The scattering parameter of the finite-range potential r⁴(1 − r²) in four dimensions, ℓ = 0, bounded by its Born series

In the continuum in four dimensions, H = −∇² + g v(r) (ħ = 1, mass ½), with v(r) = r⁴(1 − r²) for r < 1 and v = 0 beyond. At zero energy and ℓ = 0 the radial function R approaches 1 − a/r². How tightly do N Born terms confine a at g = 800 and g = −53, and what changes with ℓ = 1?

Bounds are rounded outwards (lower ones down, upper ones up), as is the limit on the eigenvalues x, but coefficients in formulas go to the nearest. Percentages, except shares of μ, come from the printed numbers.

Expand R = Σ(−g)ⁿfₙ from the free solution f₀ = 1. Later orders are bounded and solve −fₙ₊₁″ − 3fₙ₊₁′/r = v fₙ with fₙ₊₁′(1) = −2fₙ₊₁(1). Then a = m₀g − m₁g² + m₂g³ − …, with mₙ = fₙ₊₁(1).

v f₀ = r⁴ − r⁶
f₁ = 1/48 − r⁶/48 + r⁸/80
m₀ = 1/80 = 0.0125
v f₁ = r⁴/48 − r⁶/48 − r¹⁰/48 + r¹²/30 − r¹⁴/80
f₂ = 59/161280 − r⁶/2304 + r⁸/3840 + r¹²/8064 − r¹⁴/6720 + r¹⁶/23040
m₁ = 17/80640 ≈ 0.0002108135
m₂ = 227/62899200, m₃ ≈ 6.186355×10⁻⁸, m₄ ≈ 1.060584×10⁻⁹, m₅ ≈ 1.818282×10⁻¹¹, m₆ ≈ 3.117294×10⁻¹³

These are moments of a positive measure μ on the eigenvalues x of the Birman–Schwinger kernel K = √v (−∇²)⁻¹ √v, and a = ∫ g dμ/(1 + gx). Here Tr K = 1/48 ≈ 0.020833 and Tr K² = 1/3360 ≈ 0.00029762, which exceeds each x², so 0 < x < 1/57. For g > −57, Jensen's inequality for dμ shows that (g/80)/(1 + 17g/1008) is below a for repulsion and above it for attraction. For x dμ it gives a ≤ g/80 − (17g²/80640)/(1 + 227g/13260). For (1 − 57x)dμ, whose mean is (m₁ − 57m₂)/(m₀ − 57m₁) = 107/10140, it gives a ≥ (2197g/1810368)/(1 + 107g/10140) + 0.0112864g/(1 + g/57). With m₀m₂ − m₁² = 283/422682624000, m₀m₃ − m₁m₂ ≈ 1.2479×10⁻¹¹ and m₁m₃ − m₂² ≈ 1.7158×10⁻¹⁴, the two-point Gauss rule sharpens the first formula to (g/80 + 0.0000221704g²)/(1 + 21521g/1154640 + 0.0000256274g²). Decimals are shown rounded, while these formulas, the Born sums and the bounds use unrounded ones. The tables use such rules for N moments, fixing nodes at the ends of the range as needed (Radau, Lobatto), and gaps are relative to a as found by direct integration.

At g = 800 the series diverges, its radius being below m₀/m₁ ≈ 59.29:
N | Born sum | lower | upper | gap
1 | 10.00 | 0.665 | 10.00 | 1240%
2 | −124.9 | 0.690 | 1.027 | 45%
3 | 1723 | 0.703 | 0.819 | 15%
4 | −23620 | 0.7485 | 0.809 | 8.0%
5 | 323900 | 0.7489 | 0.7532 | 0.57%
6 | −4443000 | 0.751899 | 0.7531 | 0.16%
7 | 6.093×10⁷ | 0.751905 | 0.751981 | 0.010%
Direct integration (uncertified) gives 0.751969, so the upper bound has 94% of the slack at N = 4. The hard sphere's a ≤ 1 beats the upper bound up to N = 2.

At g = −53 the sector has no bound state, since 53 < 57:
N | Born sum | lower | upper | gap
1 | −0.6625 | −9.45 | −0.66 | 123%
2 | −1.255 | −9.11 | −6.24 | 40%
3 | −1.792 | −8.68 | −7.051 | 23%
4 | −2.280 | −7.76 | −7.13398 | 8.8%
5 | −2.724 | −7.147 | −7.134906 | 0.17%
6 | −3.127 | −7.13526 | −7.13493151 | 0.0046%
Direct integration (uncertified) gives −7.13493169, so the four-term sum misses by 68% and the Gauss rule by 0.013%.

With ℓ = 1, R approaches r − a/r³, R/r = Σ(−g)ⁿfₙ, f₀ = 1 and −fₙ₊₁″ − 5fₙ₊₁′/r = v fₙ with fₙ₊₁′(1) = −4fₙ₊₁(1):
v f₀ = r⁴ − r⁶
f₁ = 1/96 − r⁶/60 + r⁸/96
m₀ = 1/240 ≈ 0.004166667
v f₁ = r⁴/96 − r⁶/96 − r¹⁰/60 + 13r¹²/480 − r¹⁴/96
f₂ = 53/645120 − r⁶/5760 + r⁸/9216 + r¹²/11520 − 13r¹⁴/120960 + r¹⁶/30720
m₁ = 1/34560 ≈ 0.00002893519
m₂ = 109/518918400, m₃ ≈ 1.535085×10⁻⁹
Now Tr K = 1/96 ≈ 0.010417, so 0 < x < 1/96. For g > −96, (1001g/283824)/(1 + 1517g/240240) + (227g/354780)/(1 + g/96) ≤ a ≤ g/240 − (g²/34560)/(1 + 109g/15015). At g = 800 that is 0.521 ≤ a ≤ 0.614, around the integrated 0.5673, a gap of 16% instead of 15%. The Gauss rule (g/240 + 5.98949×10⁻⁶ g²)/(1 + 7763g/926160 + 7.79523×10⁻⁶ g²) gives a ≥ 0.5645. Numerically, the largest x is 1/136.6 instead of 1/58.33, and its share of μ 94% instead of 98%.